Closed-walk bounds for the Γ-matrix Kitaev model on the bilayer square lattice, K = (1, 1)

Spins 3/2, each with five anticommuting Hermitian matrices Γ that square to 1, sit on the infinite bilayer square lattice. Its 2D cell has two sites (A1, A2), and A1(1,0) is A1 shifted by (1,0) cells. Each cell's five bonds form two symmetry classes:
class 1, K₁ = 1: A1–A1(1,0), A1–A1(0,1), A2–A2(1,0), A2–A2(0,1) (in a layer, making separate nets)
class 2, K₂ = 1: A1–A2 (rungs, making dimers)
A site uses a different Γ for each of its bonds in H = Σ K ΓᵢΓⱼ. Bound the ground-state energy per site, e, without assuming a flux sector.

Bounds are rounded outwards (lower ones down, upper ones up), and any percentage after “over” down. Gaps come from the printed bounds.

Kitaev's mapping turns H into free Majorana fermions with conserved bond signs uᵢⱼ = −uⱼᵢ = ±1. For the best signs, e = −⟨|ε|⟩/2, averaged over the eigenvalues ε of Mᵢⱼ = iKuᵢⱼ. Row sums show |ε| ≤ 5. The moments μₙ = ⟨εⁿ⟩ count closed walks, and odd loops cancel against their reverses. Let w₁, w₂, w₃, w₄, w₅, w₆, w₇ be the mean product of iu around these loops, from −1 (π flux) to 1:
w₁: A1–A1(1,0)–A1(1,1)–A1(0,1), two squares a cell
w₂: A1–A2–A2(1,0)–A1(1,0), two squares a cell
w₃: A1–A2–A2(1,0)–A1(1,0)–A1(1,1)–A1(0,1), eight hexagons a cell
w₄: A1–A1(1,0)–A1(1,1)–A1(1,2)–A1(0,2)–A1(0,1), four hexagons a cell
w₅: A1–A1(1,0)–A2(1,0)–A2–A2(0,1)–A1(0,1), four hexagons a cell
w₆: A1–A2–A2(0,1)–A2(1,1)–A1(1,1)–A1(1,0), four hexagons a cell
w₇: A1–A2–A2(1,0)–A2(2,0)–A1(2,0)–A1(1,0), two hexagons a cell
With ΣK² = 5 at A1,
  μ₂ = 5
  μ₄ = 45 + 8w₁ + 8w₂
  μ₆ = 485 + 192w₁ + 192w₂ + 48w₃ + 24w₄ + 24w₅ + 24w₆ + 12w₇
  μ₈ = 5741 + 3584w₁ + 3584w₂ + 1600w₃ + 800w₄ + 800w₅ + 768w₆ + 400w₇ + 1456v
where −1 ≤ v ≤ 1 averages the 162 further loops a cell that 8 steps can trace.

Cauchy–Schwarz gives e ≥ −√μ₂/2 ≥ −1.1181. An even polynomial that touches t = |ε| from above at 2 and 4 uses more:
  2816 + 1200t² − 48t⁴ + t⁶ − 3456t = (t − 2)²(t − 4)²(44 + 12t + t²) ≥ 0.
Averaging gives 3456⟨|ε|⟩ ≤ 7141 − 192w₁ − 192w₂ + 48w₃ + 24w₄ + 24w₅ + 24w₆ + 12w₇, which is at most 7657, at w₁ = −1, w₂ = −1, w₃ = 1, w₄ = 1, w₅ = 1, w₆ = 1 and w₇ = 1. So e ≥ −7657/6912 > −1.1078.

For a trial sector, take u = 1 along each bond as listed, but −1 on A1–A2, A1(0,1)–A1(0,2) and A2(0,1)–A2(0,2), repeated by (1,1) and (1,−1). Then w₁ = −1, w₂ = −1, w₃ = 1, w₄ = 1, w₅ = 1, w₆ = −1 and w₇ = 1, and this sector has μ₄ = 29 and μ₆ = 185. Hölder's inequality gives e ≤ −√(μ₂³/μ₄)/2 ≤ −1.0380, and polynomials under |ε| of degree 8 and 60 give −1.0829 and −1.0922. An uncertified band sum is −1.0923.

Any even polynomial above |ε| on [0, 5] bounds e from below once every loop is given its worst flux. A linear program picks one of each degree, and Sturm's theorem checks it. The last two columns describe the uncertified optimum, and like the gap they use the loop relations.
degree | loop types | e ≥ | with loop relations | relative gap to −1.0922 | touches at t | w₁, w₂, w₃, w₄
2 | 0 | −1.1181 | −1.1181 | 2.4% | 2.2 | –
4 | 2 | −1.1094 | −1.1094 | 1.6% | 2.2, 5.0 | −1, −1
6 | 7 | −1.1068 | −1.0945 | 0.21% | 1.8, 2.7 | −0.99, −0.99, 1, 1
8 | 26 | −1.1068 | −1.0940 | 0.16% | 1.7, 2.6, 5.0 | −1, −1, 1, 1
10 | 149 | −1.1068 | −1.0930 | 0.073% | 1.6, 2.5, 3.4 | −1.00, −1.00, 1, 1
Loops of types 1 and 5 merge into one of type 6, whose sign is their product. That relation requires −w₁ + w₅ + w₆ ≤ 1. Without the relations, the optimum at degree 6 has w₁ = −1, w₅ = 1 and w₆ = 1, which makes the left side 3.

The best lower bound is the table's entry for degree 10 with loop relations, from a separate polynomial that isn't printed. So −1.0930 ≤ e ≤ −1.0922. At degree 10 with the loop relations, w₁ ≥ −0.97 would force e ≥ −1.0920, so over 98% of those squares have π flux; and w₂ ≥ −0.97 would force e ≥ −1.0920, so over 98% of those squares have π flux; and w₃ ≤ 0.96 would force e ≥ −1.0918, so over 98% of those hexagons have zero flux. Only w₁, w₂ and w₃ were tested in this way.